Frustrating spins 3/2 on a pair of butterflies sharing a body site

All 7 sites have spin s = 3/2. H = Σ J Sᵢ·Sⱼ over 10 bonds:
J = 1 on 1–4, 1–5, 2–4, 2–5, 2–6, 2–7, 3–6, 3–7
J = x on 1–2, 2–3
As x rises from 0, bound the first point x* at which the ground state's total spin changes.

Bounds are rounded outwards (lower ones down, upper ones up), and the intercepts and slopes of the states' lines are rounded up. Percentages come from the printed bounds.

Write H = A + xB. For x ≤ 0, Lieb–Mattis applies to the sublattices {1,2,3} and {4,5,6,7}, of spins 3×3/2 = 9/2 and 4×3/2 = 6, so S = 3/2. Let E be the lowest energy with S = 3/2, and F that of the other 10 sectors. Certified diagonalization (<0.1 s) gives, at x = 0:
S | multiplets | energy ≥ | slope ⟨B⟩ ≤
1/2 | 210 | −19.962 | 3.865
3/2 | 364 | −21.986 | 4.189
5/2 | 426 | −20.362 | 4.096
7/2 | 400 | −18.155 | 3.836
9/2 | 315 | −15.336 | 3.509
The 6 sectors left out have energy ≥ −11.914.

Split B into solvable pieces, with S(…) summing spins:
  S₂·S(1,3) ≥ −(3/2)×(3 + 1) = −6
So B ≥ −6. By Weyl, F ≥ −20.362 − 6x while E's state at x = 0 gives E ≤ −21.985 + 4.189x, so x* ≥ 1.623/10.189 ≥ 0.159.

E and F are concave, so they lie above their chords and below their states' lines ⟨A⟩ + x⟨B⟩. The spin holds while one of E's lines is under F's chords, and has changed once one of F's lines is under E's chords. A coarse scan first finds the spin changed at x = 1.5, so start there.
x = 1.5: E ≥ −16.643 with line −17.994 + 0.902x, and F ≥ −16.705 (S = 5/2) with line −16.703 + 0x.
  −21.985 + 4.189x minus F's chord is −1.623 at 0 and 1.0035 at 1.5, so x* ≥ 1.5×1.623/2.6265 ≥ 0.92.
  −16.703 + 0x minus E's chord is 5.283 at 0 and −0.06 at 1.5, so x* ≤ 1.5×5.283/5.343 ≤ 1.49.
x = 1.2: E ≥ −17.321 with line −21.085 + 3.138x, and F ≥ −16.789 (S = 5/2) with line −17.563 + 0.646x.
  [0, 1.2] is safe: at worst, at 1.2, −17.319 < −16.789.
  −17.994 + 0.902x minus F's chord is −0.1226 at 1.2 and 0.064 at 1.5, so x* ≥ 1.2 + 0.3×0.1226/0.1866 ≥ 1.397.
  −16.703 + 0x minus E's chord is 0.618 at 1.2 and −0.06 at 1.5, so x* ≤ 1.2 + 0.3×0.618/0.678 ≤ 1.474.
x = 1.45: E ≥ −16.703 with line −18.859 + 1.488x, and F ≥ −16.707 (S = 5/2) with line −16.82 + 0.079x.
  −18.859 + 1.488x minus F's chord is −0.2844 at 1.2 and 0.0056 at 1.45, so x* ≥ 1.2 + 0.25×0.2844/0.29 ≥ 1.4451.
  −16.82 + 0.079x minus E's chord is 0.5958 at 1.2 and −0.00245 at 1.45, so x* ≤ 1.2 + 0.25×0.5958/0.59825 ≤ 1.4490.

So 1.4451 ≤ x* ≤ 1.4490. The width is 0.27% of the lower end, and Weyl's bound reached 11% of that end. To first order in x, S = 1/2 would cross at (−19.962 + 21.986)/(4.189 − 3.865) ≈ 6.25. Classical spins start to cant near 1.00. Further diagonalization finds a ground state with S = 5/2 at x = 1.46 and 1.5; S = 7/2 at x = 2; S = 9/2 at x = 3, 5 and 10.